6 repelling beads joined by 10 springs

Classical beads a to f move in three dimensions. Each of the springs ab, ad, ae, bc, bd, be, cd, ce, cf, de has the energy r²/2, and each of the 15 pairs of beads adds 1/r, r being their distance. Springs can cross. Enclose the lowest energy E₀.

Bounds are rounded outwards (lower ones down, upper ones up), the best c down, and energies in other dimensions up. Gaps come from the printed bounds.

For any w > 0, 1/r ≥ m(w) − wr²/2 with m = (3/2)w^(1/3), and equality at w = 1/r³. Giving each pair a weight w leaves Σ m(w) plus a quadratic form in the positions, with the matrix Ω = L − L(w), where L is the springs' graph Laplacian and L(w) that of the weights. So Ω ⪰ 0 proves E₀ ≥ Σ m(w).

Equal weights. The degrees are 3, 4, 4, 4, 4, 1, and det(λ − L) = λ(λ − 5)²(λ³ − 10λ² + 28λ − 18). Its lowest nonzero root, 0.9139, must cover the eigenvalue 6w of L(w), so w = 0.1523 (rounded down) and E₀ ≥ 12.01.

Paths. There are 10, 4, 1 pairs at graph distances D = 1, 2, 3. Try w = c/D³. By Cauchy–Schwarz a pair's r² is at most D times the sum of r² along a shortest path, so it loads each spring there by c/D², shared equally among such paths. The loads, divided by c, are
cf: 1 + 3/4 + 1/9 = 1.8611
bc cd ce: 1 + (4/3)/4 + (1/3)/9 = 1.3704
ab ad ae: 1 + (1/3)/4 + (1/3)/9 = 1.1204
bd be de: 1
Loads up to 1 keep Ω ⪰ 0, so c ≈ 0.5373. The unrounded c gives m ≈ 1.219459, 0.609729, 0.406486 and E₀ ≥ 15.03. Testing Ω directly allows c = 0.639, for 15.93.

Free weights. E is convex in the Gram matrix of the beads, so its minimum in 5 dimensions is easy to find, and its unrounded distances give the best w, here rounded down.
pairs | D | r | w | m
ab ad ae | 1 | 1.053 | 0.857 | 1.42479
bc cd ce | 1 | 1.133 | 0.688 | 1.32420
bd be de | 1 | 0.962 | 1.12 | 1.55775
cf | 1 | 1.266 | 0.492 | 1.18417
ac | 2 | 1.882 | 0.15 | 0.79699
bf df ef | 2 | 2.321 | 0.08 | 0.64633
af | 3 | 3.148 | 0.032 | 0.47622
Ω has the diagonal 0.247, 0.135, 1.294, 0.135, 0.135, 0.236, and exact elimination finds only the positive pivots 0.247, 0.05, 0.232, 0.008, 0.0006. So E₀ ≥ 17.3165. Weights of 14 digits (<0.01 s) give 17.325049, and with the best of 150 descents in 3D,
17.325049 ≤ E₀ ≤ 17.325050.

Relative to the upper bound, the gap is 31% with equal weights, 13% with paths, 8.1% with the best c and under 0.0001% with free weights. The relaxed optimum spans 3 dimensions (numerically), with Σx² = 5.93, 0.462, 0.462 along its principal axes. The best energies found in 1D (19.7760) and in 2D (17.9176) obey the same bound.